A two-dimensional donor with Rashba and Dresselhaus couplings, in an in-plane Zeeman field

In effective atomic units, H = ½p² + 2σ_xp_y − σ_yp_x − ½σ_x − 1/r, with Pauli matrices σ. The Rashba and Dresselhaus constants are 1.5 and 0.5, with x along [110]. Enclose E, the lowest level with odd parity under x → −x combined with σ_x, in the 2D continuum.

Bounds are rounded outwards (lower ones down, upper ones up). Gaps and percentages come from the printed numbers.

Without the attraction, H₀ has the lowest band ½p² − √((2p_y − 0.5)² + p_x²). At its minimum the spin lies along the field, and the energy is E₀ = −2²/2 − 0.5 = −2.5. Below, a label (m, spin) stands for its normalized projection on the mirror sector, so that m = 0 with ↑ has the spinor (|↑⟩ − |↓⟩)/√2.

Absorbing the coupling into a matrix gauge field costs at most (1 + 4)/2, so the diamagnetic inequality gives E ≥ −2 − 2.5 − 0.5 = −5. Giving 0.245p² to the attraction puts its lowest level in this sector, n = 1/2, at −2/0.49. Then the band of H₀ − 0.245p² starts at −2²/1.02 − 0.5 = −451/102. Together, E ≥ −8.504. From above, the trial function e^(−λr) with n, m, spin = 1/2, 0, ↑ has ⟨H⟩ = 0.5λ² − 2λ + 0.5, and λ = 2 gives E ≤ −1.5.

To prove E ≥ ε, show that H − ε has no negative eigenvalue. For a share t of the kinetic energy, write H − ε = [t(p² + λ²)/2 − 1/r] + W. The bracket is diagonal in the Sturmians, which are Coulomb functions with the common exponent λ and ⟨1/r⟩ = 1. Its entries are tλn − 1, with n = radial nodes + |m| + ½, so only the first few are negative. If W ≥ 0, then W ≥ WP(PWP)⁻¹PW for any projector P (Aronszajn), and with P on a few Sturmians that leaves a finite matrix. For one function φ, with w = ⟨s, Wφ⟩ on each Sturmian s, the determinant changes sign, so that one negative eigenvalue is lifted, if ⟨φ, Wφ⟩ + Σw²/(tλn − 1) < 0. Sturmians left out of a table have w = 0.

Take t = 0.37, λ = 3 and ε = −5.5. Then the band of H₀ − 0.185p² starts at −2²/1.26 − 0.5 = −463/126. That is at least ε + tλ²/2 = −3.835, so W ≥ 0. For the single Sturmian φ with n, m, spin = 1/2, 0, ↑,
  Wφ = [0.945/r + 1 + 2σ_xp_y − σ_yp_x − ½σ_x]φ.
The table has each operator's element between s and φ at λ = 1. By scaling, w is their sum with the weights 1/3 ≈ 0.33333, 2, −1 and −0.5/3 ≈ −0.16667, plus 0.945 for s = φ.
s (n, m, spin) | overlap | σ_xp_y | σ_yp_x | σ_x | w | tλn − 1 | w²/(tλn − 1)
1/2, 0, ↑ | 1/2 | 0 | 0 | −1/2 | 1.195 | −0.445 | −3.209
3/2, 0, ↑ | −1/2 | 0 | 0 | 1/2 | −0.2500 | 0.665 | 0.09398
3/2, 1, ↑ | 0 | −√2/4 | −√2/4 | 0 | −0.3536 | 0.665 | 0.1880
3/2, 1, ↓ | 0 | √2/4 | −√2/4 | 0 | 1.061 | 0.665 | 1.693
The last column and ⟨φ, Wφ⟩ = 1.195 add up to −0.039 < 0. That lifts the bracket's only negative entry, so E ≥ −5.5.

A mixture φ = Σ c·s does better, at t = 0.25, λ = 3 and ε = −4.55. Then the band of H₀ − 0.125p² starts at −2²/1.5 − 0.5 = −19/6. That covers ε + tλ²/2 = −3.425. With ⟨X⟩ for ⟨s, Xφ⟩ at λ = 3,
  w = ⟨s, Wφ⟩ = 2.25·n·c + 0.05⟨1⟩ + 2⟨σ_xp_y⟩ − ⟨σ_yp_x⟩ − 0.5⟨σ_x⟩.
s (n, m, spin) | c | ⟨1⟩ | ⟨σ_xp_y⟩ | ⟨σ_yp_x⟩ | ⟨σ_x⟩ | w | tλn − 1 | w²/(tλn − 1)
1/2, 0, ↑ | 15 | 2.5000 | −1.7678 | 1.0607 | −2.5000 | 13.654 | −0.625 | −298.29
3/2, 0, ↑ | 0 | −2.5000 | 0 | 0 | 2.5000 | −1.3750 | 0.125 | 15.125
3/2, 1, ↑ | 1 | 0.50000 | −5.3033 | −5.3033 | −2.0000 | −0.90330 | 0.125 | 6.5276
3/2, 1, ↓ | −4 | −2.0000 | 5.3033 | −5.3033 | 0.50000 | 2.0599 | 0.125 | 33.946
5/2, 0, ↑ | 0 | 0 | 1.76777 | −1.06066 | 0 | 4.5962 | 0.875 | 24.143
5/2, 1, ↑ | 0 | −0.28868 | 0 | 0 | 1.1547 | −0.59178 | 0.875 | 0.400
5/2, 1, ↓ | 0 | 1.1547 | 0 | 0 | −0.28868 | 0.20208 | 0.875 | 0.0467
5/2, 2, ↑ | 0 | 0 | −3.4641 | −3.4641 | 0 | −3.4641 | 0.875 | 13.714
5/2, 2, ↓ | 0 | 0 | 0.86603 | −0.86603 | 0 | 2.5981 | 0.875 | 7.7144
Here Σ cw = 195.7 and the last column sums to −196.7. Their total is negative, so E ≥ −4.55.

Now P takes all Sturmians with n ≤ N. The upper bound is Rayleigh–Ritz's in the same shells, with its own λ, and both are checked in interval arithmetic.
N | functions | λ | t | lower | upper | gap/binding | seconds, given λ
1/2 | 1 | 3 | 0.37 | −5.5 | −1.5 | 3.2 | 0.01
3/2 | 4 | 2.9 | 0.26 | −4.30 | −3.44 | 0.69 | 0.009
5/2 | 9 | 2.9 | 0.21 | −3.92 | −3.677 | 0.19 | 0.01
9/2 | 25 | 2.9 | 0.18 | −3.7556 | −3.7458 | 0.0078 | 0.01
13/2 | 49 | 2.9 | 0.18 | −3.74869 | −3.748382 | 2.5e-4 | 0.01
19/2 | 100 | 2.9 | 0.18 | −3.7484796 | −3.74847791 | 1.4e-6 | 0.02
27/2 | 196 | 2.9 | 0.18 | −3.7484785345 | −3.7484785314 | 2.5e-9 | 0.04
The binding energy obeys 1.2484785314 ≤ E₀ − E ≤ 1.2484785345, and relative gaps use its lower end. The earlier lower bounds fall short of the best upper one by 100% (diamagnetic inequality), 381% (shared kinetic energy), 140% (one-function projection) and 64% (mixture).

Perturbation theory from −2 adds 0.5 at first order, and −2.5 (|m| = 1) at second order. Its total, −4.000, is below the best lower bound by 20% of the binding energy.

Keeping only the lowest angular momenta, at N = 13/2 and the same λ, with t searched afresh:
max abs(m) | its weight in ψ at N = 27/2 (uncertified) | lower | upper
0 | 0.6377 | −5.4 | −1.4
1 | 0.3172 | −4.18 | −3.57
2 | 0.0351 | −3.86 | −3.709
3 | 0.0089 | −3.761 | −3.7447
4 | 7.8e-4 | −3.7509 | −3.7473

The best Ritz function's moments (uncertified), with the first trial's in brackets, are ⟨1/r⟩ ≈ 4.23 (4.00), ⟨r⟩ ≈ 0.465 (0.500), ⟨σ_xp_y⟩ ≈ −1.80 (0), ⟨σ_yp_x⟩ ≈ 0.540 (0) and ⟨σ_x⟩ ≈ −0.878 (−1.00).

Other levels, bounded the same way:
sector | level | lower | upper | level − E ≥ | ≤
even mirror parity | 1 | −4.6774 | −4.6773 | −0.9290 | −0.9288

The sector's lowest level of H + gσ_x is concave in g, and its slope is the mean ⟨σ_x⟩. So the chords between lower bounds at ±g and E ≤ −3.7484785314 enclose that mean.
g | lower at g | lower at −g | mean ≥ | ≤
0.1 | −3.8372279306 | −3.6618831948 | −0.888 | −0.865
0.01 | −3.7572693773 | −3.7397088624 | −0.8791 | −0.8769
0.002 | −3.7502350340 | −3.7467228817 | −0.87826 | −0.87782